Replacing the long-range repulsion in the trivinylmethyl anion by a short-range lower bound

The neutral parent is C₇H₉, with the SMILES [CH2]C=C(C=C)C=C. Its seven carbons, numbered in that order, have one π orbital each, and the six bonds are 1–2–3–4–5, 6–7 and 3–6. The Hamiltonian is H = −t Σ hᵢⱼ + U Σ nᵢ↑nᵢ↓ + Σ Vᵢⱼ(nᵢ − 1)(nⱼ − 1), where hᵢⱼ = Σσ (c†ᵢσ cⱼσ + h.c.) hops along a bond. Here t = 2.4 eV and U = 8 eV. The geometry is idealized as flat, with bonds of 1.4 Å and 120° angles; 1–2–3–4, 6–3–4–5 and 2–3–6–7 are trans. The last sum has each pair of atoms once. At r Å apart, Vᵢⱼ is the screened form U/(2√(1 + 0.6117r²)) rounded to 0.01 eV, which at the shortest distances gives 2.70 eV at 1.40 Å, 1.87 eV at 2.42 Å and 1.66 eV at 2.80 Å.

E₀ is the lowest energy of this finite Pariser–Parr–Pople model with eight π electrons. How much of the repulsion can a short-range model keep, while staying below it as an operator?

Bounds are rounded outwards (lower ones down, upper ones up), and the uniform repulsion W is rounded down. Errors come from the printed numbers.

Up to one-body terms the repulsion is ½Σᵢⱼ Vᵢⱼnᵢnⱼ, with Vᵢᵢ = U. Its rows for inequivalent atoms are:
atom 1: 8.00, 2.70, 1.87, 1.31, 1.16, 1.66, 1.16
atom 2: 2.70, 8.00, 2.70, 1.87, 1.66, 1.87, 1.31
atom 3: 1.87, 2.70, 8.00, 2.70, 1.87, 2.70, 1.87

Put xᵢ = nᵢ − ρᵢ, with ρ = (1.19, 1.06, 1.25, 1.06, 1.19, 1.06, 1.19) rounded from the symmetry-averaged density of H's numerical ground state, so that Σxᵢ = 0; all eigenvalues below are on such neutral vectors. If V − W is positive semidefinite on them, dropping ½x·(V − W)x can only lower the energy. This is Onsager's argument, and it leaves the repulsion W and a one-body potential. The simpler model's ground state, tried in the full H, also gives an upper bound. A uniform on-site W can be as large as V's least eigenvalue, 4.670 eV, whose charge pattern is (0.17, −0.40, 0.66, −0.40, 0.17, −0.40, 0.17). With W = 4.66 eV, the dropped term's mean in H's numerical ground state is spread over V's eigenvectors as follows.

eigenvalue v | ⟨x²⟩ along it | ½(v − 4.66)⟨x²⟩
4.670 | 0.6033 | 0.003
5.183 (2 modes together) | 1.0535 | 0.275
6.016 | 0.3834 | 0.260
7.787 (2 modes together) | 0.2882 | 0.451

A small semidefinite program then chooses, for each of two ranges, a W that is positive semidefinite on neutral vectors and makes that mean nearly least, and V − W ⪰ 0 is checked exactly after rounding. The table has one entry of each symmetry class where some W isn't 0.

atom or pair | V | W on-site | W up to one bond
1 | 8.00 | 5.99 | 6.39
2 | 8.00 | 4.25 | 5.73
3 | 8.00 | 4.75 | 5.47
1–2 | 2.70 | 0 | 0.92
2–3 | 2.70 | 0 | 0.44

Each interacting model's energy is certified by Cholesky factorization in every spin sector, in about 0.3 s. The best determinant found, which breaks spin symmetry with |n↑ − n↓| up to 0.35, gives −4.390 eV, which is 1.555 eV above the last row's upper bound. Errors are measured from that bound, as shares of this correlation energy.

W | largest eigenvalue of V − W | dropped term's mean in H's state | Σ⟨nᵢ↑nᵢ↓⟩ in the simpler model | E₀ ≥ | E₀ ≤ | lower bound's error
none (Hartree) | 7.79 | 6.414 | 2.29 | −13.779 | −4.280 | 504%
uniform on-site | 3.13 | 0.989 | 1.81 | −6.983 | −5.893 | 67%
on-site | 2.72 | 0.607 | 1.78 | −6.579 | −5.916 | 41%
up to one bond | 0.85 | 0.223 | 1.77 | −6.172 | −5.942 | 15%
all of V | 0.00 | 0.000 | 1.76 | −5.946 | −5.945 | –

Cutting V off in the fluctuations x, while keeping the one-body potential, isn't safe. Taking U alone or U and the bonds' Vᵢⱼ as W leaves least eigenvalues of −3.33 and −3.07 eV in V − W, and gives energies of about −3.330 and −5.715 eV, both above E₀.